Temple and Schur bounds for Mn₄ as a three-armed star

Site 1 is Mn²⁺ (s = 5/2); sites 2, 3, 4 are Mn³⁺ (s = 2). H = Σ J Sᵢ·Sⱼ over 3 bonds (model values, cm⁻¹):
J = 4 on 1–2, 1–3
J = 3 on 1–4
Bound E(S), the lowest energy of total spin S, and find the ground state's spin.

Bounds are rounded outwards (lower ones down, upper ones up), and the squared elements w and the terms of Schur's sum are rounded up. Errors and differences come from the printed numbers.

With S(…) summing spins, H is H₀ = 4 S₁·S(2,3,4) plus V = −S₁·S₄. If S(2,4) and S(2,3,4) have spins a and b, H₀ has Kambe's levels ε = −2 b(b+1) + 2 S(S+1) − 17.5. Also −S₁·S₄ ≥ −(5/2)×2 = −5.

By Weyl, a sector's nth level is at least its nth ε − 5; ρ is this bound for n = 2. Its first Kambe state has ⟨H⟩ = η ≥ E, where each bond of V adds J × projection factors × the dot product of the groups it joins. V's squared elements w to other states follow from 6j symbols, and only nonzero ones are listed. Temple gives E ≥ η − Σw/(ρ − η) if η < ρ. The Schur complement gives E ≥ L if L < ρ and Σ w/(ε − 5 − L) ≤ η − L.

S = 7/2, 18 multiplets: (a, b) = (4, 6) at ε = −70, (3, 5) at −46, (4, 5) at −46, (2, 4) at −26, …
  η = −70 − 1×(1/3)×(−35/2) = −385/6, between −64.16667 and −64.16666, and ρ = −51.
  To (3, 5) at −46: w < 1.7235
  To (4, 5) at −46: w < 0.5745
  Temple: E ≥ −64.16667 − 2.298/13.16666 ≥ −64.342.
  Schur: L = −64.339 works, as 1.7235/13.339 + 0.5745/13.339 ≤ 0.12921 + 0.04307 = 0.17228 ≤ 0.17233.

S = 5/2, 18 multiplets: (a, b) = (3, 5) at ε = −60, (4, 5) at −60, (2, 4) at −40, (3, 4) at −40, …
  η = −60 − 1×(3/10)×(−15) = −55.5. The lowest ε is degenerate, so Weyl's E ≥ −65 stands.

S = 9/2, 15 multiplets: (a, b) = (4, 6) at ε = −52, (3, 5) at −28, (4, 5) at −28, (2, 4) at −8, …
  η = −52 − 1×(1/3)×(−13) = −143/3, between −47.66667 and −47.66666, and ρ = −33.
  To (3, 5) at −28: w < 3.394
  To (4, 5) at −28: w < 1.1314
  Temple: E ≥ −47.66667 − 4.5254/14.66666 ≥ −47.976.
  Schur: L = −47.969 works, as 3.394/14.969 + 1.1314/14.969 ≤ 0.22674 + 0.07559 = 0.30233 ≤ 0.30233.

Diagonalization certifies −64.275298 ≤ E(7/2) ≤ −64.275297. Errors from that upper end, relative to η − E ≈ −64.16666 + 64.275297 = 0.108637, with Schur and Ritz keeping the lowest Kambe states exactly:
  Weyl: ≥ −75 (9872%)
  Temple: ≥ −64.342 (61%)
  1 state: ≥ −64.339 (59%), ≤ −64.16666 (100%)
  3 states: ≥ −64.27547 (0.16%), ≤ −64.27434 (0.88%)
  6 states: ≥ −64.275298 (<0.01%), ≤ −64.275291 (<0.01%)
Second-order perturbation theory, −64.16666 − 1.7235/24 − 0.5745/24 ≈ −64.262, is too high by 12% of η − E.

For other spins Weyl gives E(3/2) ≥ −55 from (2, 4), E(1/2) ≥ −45 from (1, 3), E(11/2) ≥ −35 from (4, 6), and no less for the rest. That leaves S = 5/2 and 7/2 open. With every sector diagonalized, E(7/2) ≤ −64.275297 and any other spin has E ≥ −56.2006, so 7/2 is lowest, by at least 8.074697 cm⁻¹.